Handy–Bessis bounds for the double well x⁸ + x⁶ − 5x⁴ − x²

A particle on the whole line has H = ½p² + V, with V = x⁸ + x⁶ − 5x⁴ − x² and ħ = m = 1. V has local minima of −4.70 at x ≈ ±1.14; a local maximum of 0 at x = 0. Bound the lowest level, E₀.

Bounds, including derived ones, are rounded outwards (lower ones down, upper ones up). Widths come from the printed numbers.

The lowest state has no node, so μₜ = ∫xᵗψ dx are the moments of a positive measure. For a test function h, (H − E)h = R with
  R = −0.5h″ + (x⁸ + x⁶ − 5x⁴ − x² − E)h.
At E = E₀, ∫Rψ dx = 0. Taking h = xᵗ for even t gives
  μₜ₊₈ + μₜ₊₆ − 5μₜ₊₄ − μₜ₊₂ − Eμₜ − 0.5t(t − 1)μₜ₋₂ = 0
With μ₀ = 1, in terms of E, μ₂, μ₄ and μ₆,
  μ₈ = E + μ₂ + 5μ₄ − μ₆
  μ₁₀ = 1 − E − μ₂ + Eμ₂ − 4μ₄ + 6μ₆
  μ₁₂ = −1 + 6E + 12μ₂ − Eμ₂ + 29μ₄ + Eμ₄ − 10μ₆
  μ₁₄ = 6 − 10E − 16μ₂ + 6Eμ₂ − 29μ₄ − Eμ₄ + 39μ₆ + Eμ₆
  μ₁₆ = −10 + 39E + E² + 75μ₂ − 9Eμ₂ + 170μ₄ + 11Eμ₄ − 55μ₆ − 2Eμ₆

Their Hankel matrix must be positive. For instance,
  μ₄μ₈ − μ₆² = Eμ₄ + μ₂μ₄ + 5μ₄² − μ₄μ₆ − μ₆² ≥ 0
  μ₆μ₁₀ − μ₈² = −E² − 2Eμ₂ − 10Eμ₄ + μ₆ + Eμ₆ − μ₂² − 10μ₂μ₄ + μ₂μ₆ + Eμ₂μ₆ − 25μ₄² + 6μ₄μ₆ + 5μ₆² ≥ 0
Where that fails, some h has R > 0, which the integral above forbids at E₀. At E = −1.6,
  h = x¹² − 20x¹⁰ + 140x⁸ − 360x⁶ + 200x⁴ + 210x² + 188
  h″ = 132x¹⁰ − 1800x⁸ + 7840x⁶ − 10800x⁴ + 2400x² + 420
  R = x²⁰ − 19x¹⁸ + 115x¹⁶ − 121x¹⁴ − 838.4x¹² + 1972x¹⁰ + 882x⁸ − 5558x⁶ + 4570x⁴ − 1052x² + 90.8
R is positive, with minimum 6.4 at x ≈ ±1.09. As h > 0 too, the local energy E + R/h exceeds E, and E₀ > −1.6 (Barta).
At E = −0.7,
  h = x¹⁰ − 8x⁸ + 19x⁶ − 7x⁴ − 10x² − 13.3
  h″ = 90x⁸ − 448x⁶ + 570x⁴ − 84x² − 20
  R = x¹⁸ − 7x¹⁶ + 6x¹⁴ + 51x¹² − 103.3x¹⁰ − 57.9x⁸ + 281x⁶ − 213.4x⁴ + 48.3x² + 0.69
R is positive, with minimum 0.39 at x ≈ ±0.752. Here h changes sign at x ≈ ±1.58. Kept only where h < 0, so that hR < 0, the test function is a trial state of energy below E, so E₀ < −0.7.
The table has the best bounds found as more moments are used, each with an exactly checked h. Diagonalization guides the search for E. The interval's width is relative to the first excitation energy, E₁ − E₀ ≈ 0.429.

moments up to | largest parity block | E₀ | width | seconds
x⁸ | 3 | ≥ −4.71 | — | 0.02
x¹⁰ | 3 | ≥ −4.71 | — | 0.03
x¹² | 4 | ≥ −4.52 | — | 0.03
x¹⁴ | 4 | [−2.38, 0.61] | 7.0 | 0.04
x¹⁶ | 5 | [−1.82, −0.008] | 4.2 | 0.04
x²⁰ | 6 | [−1.47, −0.82] | 1.5 | 0.05
x²⁴ | 7 | [−1.17, −1.03] | 0.33 | 0.06
x²⁸ | 8 | [−1.109, −1.080] | 0.068 | 0.07
x³² | 9 | [−1.104, −1.0971] | 0.016 | 0.09
x⁴⁰ | 11 | [−1.09876, −1.09847] | 6.8×10⁻⁴ | 0.1

Any positive factor may multiply both the measure and the test function, which changes the recursion. With moments up to x²⁴, and factors scaled to the diagonalized state's size:

factor | E₀ | width
exp(−0.14x²) | [−1.16, −1.01] | 0.35
exp(−0.4x²) | [−1.131, −0.99] | 0.33
exp(−x²) | [−1.147, −1.053] | 0.22
exp(−0.06x⁴) | [−1.136, −1.03] | 0.25
exp(−0.16x⁴) | [−1.106, −1.058] | 0.11
exp(−0.4x⁴) | [−1.106, −1.0976] | 0.020

With the factor exp(−0.4x⁴),
  R = −0.5h″ + 1.6x³h′ + (x⁸ − 0.28x⁶ − 5x⁴ + 1.4x² − E)h
  μₜ₊₈ − 0.28μₜ₊₆ − 5μₜ₊₄ + 0.2(8t + 7)μₜ₊₂ − Eμₜ − 0.5t(t − 1)μₜ₋₂ = 0
At E = −1.11,
  h = x¹² − 3.6x¹⁰ − 1.7x⁸ + x⁶ + 19.2x⁴ + 48.5x² + 43.71
  h′ = 12x¹¹ − 36x⁹ − 13.6x⁷ + 6x⁵ + 76.8x³ + 97x
  h″ = 132x¹⁰ − 324x⁸ − 95.2x⁶ + 30x⁴ + 230.4x² + 97
  R = x²⁰ − 3.88x¹⁸ − 5.692x¹⁶ + 40.076x¹⁴ − 34.11x¹² − 56.012x¹⁰ + 105.243x⁸ − 56.2688x⁶ + 10.862x⁴ − 0.171x² + 0.0181
R is positive, with minimum 0.017 at x ≈ ±0.0917. Also h > 0, so E₀ > −1.11.
At E = −1.087,
  h = x¹⁴ − 10x¹² + 30x¹⁰ − 20x⁸ + 14x⁶ − 63.2x⁴ − 146.7x² − 134.8
  h′ = 14x¹³ − 120x¹¹ + 300x⁹ − 160x⁷ + 84x⁵ − 252.8x³ − 293.4x
  h″ = 182x¹² − 1320x¹⁰ + 2700x⁸ − 1120x⁶ + 420x⁴ − 758.4x² − 293.4
  R = x²² − 10.28x²⁰ + 27.8x¹⁸ + 45.4x¹⁶ − 335.313x¹⁴ + 453.01x¹² + 209.606x¹⁰ − 995.464x⁸ + 853.502x⁶ − 279.5184x⁴ + 31.0171x² + 0.1724
R is positive, with minimum 0.071 at x ≈ ±0.550. Here h changes sign at x ≈ ±1.88, so E₀ < −1.087.

moments up to | E₀ with this factor | width | seconds
x⁸ | ≥ −5.17 | — | 0.02
x¹⁰ | [−2.00, 0.36] | 5.5 | 0.03
x¹² | [−1.74, −0.06] | 3.9 | 0.03
x¹⁴ | [−1.74, −0.89] | 2.0 | 0.04
x¹⁶ | [−1.42, −0.99] | 1.0 | 0.04
x²⁰ | [−1.108, −1.049] | 0.14 | 0.05
x²⁴ | [−1.106, −1.0976] | 0.020 | 0.06
x²⁸ | [−1.09863, −1.0977] | 0.0022 | 0.08
x³² | [−1.09863, −1.098525] | 2.4×10⁻⁴ | 0.07
x⁴⁰ | [−1.0985358, −1.09853475] | 2.4×10⁻⁶ | 0.1

Let E* be the lowest level for odd states. With test functions x exp(−0.4x⁴) h,
  R = −0.5h″ + (1.6x³ − x⁻¹)h′ + (x⁸ − 0.28x⁶ − 5x⁴ + 3x² − E)h
  μₜ₊₈ − 0.28μₜ₊₆ − 5μₜ₊₄ + 0.2(8t + 15)μₜ₊₂ − Eμₜ − 0.5t(t + 1)μₜ₋₂ = 0
  μ₈ = E − 3μ₂ + 5μ₄ + 0.28μ₆
  μ₁₀ = (1875 + 175E − 525μ₂ + 625Eμ₂ − 3000μ₄ + 3174μ₆)/625
  μ₁₂ = (13125 + 79350E − 81800μ₂ + 4375Eμ₂ + 369625μ₄ + 15625Eμ₄ − 102782μ₆)/15625
At E = −0.7,
  h = x¹⁰ − 4.6x⁸ + 10x⁴ + 9x² + 41.2
  h′ = 10x⁹ − 36.8x⁷ + 40x³ + 18x
  h″ = 90x⁸ − 257.6x⁶ + 120x² + 18
  R = x¹⁸ − 4.88x¹⁶ − 3.712x¹⁴ + 52x¹² − 65.78x¹⁰ − 69.54x⁸ + 203.064x⁶ − 143.2x⁴ + 29.9x² + 1.84
R is positive, with minimum 0.071 at x ≈ ±0.832. Also h > 0, so E* > −0.7.
At E = −0.63,
  h = x¹² − 12x¹⁰ + 43x⁸ − 30x⁶ − 22x⁴ − 58x² − 200
  h′ = 12x¹¹ − 120x⁹ + 344x⁷ − 180x⁵ − 88x³ − 116x
  h″ = 132x¹⁰ − 1080x⁸ + 2408x⁶ − 900x⁴ − 264x² − 116
  R = x²⁰ − 12.28x¹⁸ + 41.36x¹⁶ + 40.16x¹⁴ − 455.97x¹² + 692x¹⁰ + 235.33x⁸ − 1427.7x⁶ + 1256.54x⁴ − 416.54x² + 48
R is positive, with minimum 0.84 at x ≈ ±0.550. Here h changes sign at x ≈ ±1.83, so E* < −0.63.
Moments up to x⁴⁰ put E* in [−0.6691694, −0.66916857], and E* − E₀ in [0.42936535, 0.42936723].